Solvable potentials from below for a quartic single well

(a) A particle on the line has H = −d²/dx² + V with V = 2x⁴ − 2x³ (ħ²/2m = 1). E₀ < E₁ < … are its levels. Bound the first levels from below, each by its own solvable potential, and enclose the spacing E₁ − E₀.
(b) As in (a), with V = 4x⁴ − 2x³.

Bounds are rounded outwards (lower ones down, upper ones up). Percentages and bounds on E₁ − E₀ come from the rounded numbers as printed.

(a) By the min–max principle, V ≥ V₀ + C everywhere puts each level at least C above the matching level of V₀. The best V₀ can differ for each n.

Level n = 0. The harmonic potential V₀ = x² − 2x/3 has levels eₙ = (2n + 1) − 1/9. Since
  V − V₀ + 3/8 = 2x⁴ − 2x³ − x² + 2x/3 + 3/8 = 2(x² − x/2 − 2/5)² + (1/10)(x − 2/3)² + 19/1800 ≥ 0
min–max gives E₀ ≥ 8/9 − 3/8 = 37/72.

Level n = 1. The harmonic potential V₀ = 9x²/4 − 27x/20 has levels eₙ = (3/2)(2n + 1) − 81/400. Since
  V − V₀ + 1 = 2x⁴ − 2x³ − 9x²/4 + 27x/20 + 1 = 2(x² − x/2 − 7/10)² + (1/20)(x − 1/2)² + 3/400 ≥ 0
min–max gives E₁ ≥ 1719/400 − 1 = 1319/400.

Level n = 2. The harmonic potential V₀ = 4x² − 12x/5 has levels eₙ = 2(2n + 1) − 9/25. Since
  V − V₀ + 11/4 = 2x⁴ − 2x³ − 4x² + 12x/5 + 11/4 = 2(x² − x/2 − 7/6)² + (1/6)(x + 1/5)² + 19/900 ≥ 0
min–max gives E₂ ≥ 241/25 − 11/4 = 689/100.

Upper bounds. The eigenvalues of H on any two-dimensional subspace, its Ritz values, lie above E₀ and E₁ in turn. Take φ = e^(−(x − 1/4)²) and the orthogonal χ = (x − 1/4)φ. Matrix elements are taken as (g, Hh) = ∫(g′h′ + Vgh). Averaging over the normalized φ², x is Gaussian with mean 1/4 and variance 1/4, so ⟨x⟩ = 1/4, ⟨x²⟩ = 5/16, ⟨x³⟩ = 13/64, ⟨x⁴⟩ = 73/256, ⟨x⁵⟩ = 281/1024 and ⟨x⁶⟩ = 1741/4096. Then
  (φ, Hφ) = ⟨2x⁴ − 2x³ + 4x² − 2x + 1/4⟩ = 73/128 − 13/32 + 5/4 − 1/2 + 1/4 = 149/128
  (φ, Hχ) = ⟨2x⁵ − 5x⁴/2 + 9x³/2 − 3x² − 5x/4 + 7/16⟩ = 281/512 − 365/512 + 117/128 − 15/16 − 5/16 + 7/16 = −1/16
  (χ, Hχ) = ⟨2x⁶ − 3x⁵ + 41x⁴/8 − 33x³/8 − 5x²/2 + 7x/4 + 49/64⟩ = 1741/2048 − 843/1024 + 2993/2048 − 429/512 − 25/32 + 7/16 + 49/64 = 549/512
  ‖χ‖² = ⟨x² − x/2 + 1/16⟩ = 5/16 − 1/8 + 1/16 = 1/4
The Ritz values solve (E − 149/128)(E − 549/128) = 1/64, so E₀ ≤ 349/128 − √((25/16)² + 1/64) < 1.16 and E₁ ≤ 349/128 + √((25/16)² + 1/64) < 4.30.

So 0.51 ≤ E₀ ≤ 1.16 and 3.29 ≤ E₁ ≤ 4.30, which gives 2.13 ≤ E₁ − E₀ ≤ 3.79. Numerically (not certified) the levels are 1.080, 4.210 and 8.615, so the lower bounds 0.51, 3.29 and 6.89 miss by 18%, 29% and 55% of the first spacing.

(b) Level n = 0. The harmonic potential V₀ = 16x²/9 − 16x/27 has levels eₙ = (4/3)(2n + 1) − 4/81. Since
  V − V₀ + 1/3 = 4x⁴ − 2x³ − 16x²/9 + 16x/27 + 1/3 = (x − 2/3)²[4(x + 5/12)² + 13/396] + (16/99)(x + 1/4)² ≥ 0
min–max gives E₀ ≥ 104/81 − 1/3 = 77/81.

Level n = 1. The harmonic potential V₀ = 81x²/16 − 81x/64 has levels eₙ = (9/4)(2n + 1) − 81/1024. Since
  V − V₀ + 11/6 = 4x⁴ − 2x³ − 81x²/16 + 81x/64 + 11/6 = 4(x² − x/4 − 2/3)² + (1/48)(x − 13/8)² + 5/9216 ≥ 0
min–max gives E₁ ≥ 6831/1024 − 11/6 = 14861/3072.

Level n = 2. The harmonic potential V₀ = 25x²/4 − 25x/16 has levels eₙ = (5/2)(2n + 1) − 25/256. Since
  V − V₀ + 17/6 = 4x⁴ − 2x³ − 25x²/4 + 25x/16 + 17/6 = 4(x² − x/4 − 5/6)² + (1/6)(x − 5/16)² + 181/4608 ≥ 0
min–max gives E₂ ≥ 3175/256 − 17/6 = 7349/768.

Upper bounds. Take φ = e^(−4(x − 1/6)²/3) and the orthogonal χ = (x − 1/6)φ. Averaging over the normalized φ², x is Gaussian with mean 1/6 and variance 3/16, so ⟨x⟩ = 1/6, ⟨x²⟩ = 31/144, ⟨x³⟩ = 85/864, ⟨x⁴⟩ = 2851/20736, ⟨x⁵⟩ = 12031/124416 and ⟨x⁶⟩ = 433009/2985984. Then
  (φ, Hφ) = ⟨4x⁴ − 2x³ + 64x²/9 − 64x/27 + 16/81⟩ = 2851/5184 − 85/432 + 124/81 − 32/81 + 16/81 = 8743/5184
  (φ, Hχ) = ⟨4x⁵ − 8x⁴/3 + 67x³/9 − 32x²/9 − 56x/27 + 100/243⟩ = 12031/31104 − 2851/7776 + 5695/7776 − 62/81 − 28/81 + 100/243 = 61/1152
  (χ, Hχ) = ⟨4x⁶ − 10x⁵/3 + 71x⁴/9 − 259x³/54 − 112x²/27 + 400x/243 + 625/729⟩ = 433009/746496 − 60155/186624 + 202421/186624 − 22015/46656 − 217/243 + 200/729 + 625/729 = 30667/27648
  ‖χ‖² = ⟨x² − x/3 + 1/36⟩ = 31/144 − 1/18 + 1/36 = 3/16
The Ritz values solve (E − 8743/5184)(E − 30667/5184) = 3721/248832, so E₀ ≤ 19705/5184 − √((203/96)² + 3721/248832) < 1.69 and E₁ ≤ 19705/5184 + √((203/96)² + 3721/248832) < 5.92.

So 0.95 ≤ E₀ ≤ 1.69 and 4.83 ≤ E₁ ≤ 5.92, which gives 3.14 ≤ E₁ − E₀ ≤ 4.97. Numerically (not certified) the levels are 1.593, 5.814 and 11.537, so the lower bounds 0.95, 4.83 and 9.56 miss by 15%, 23% and 47% of the first spacing.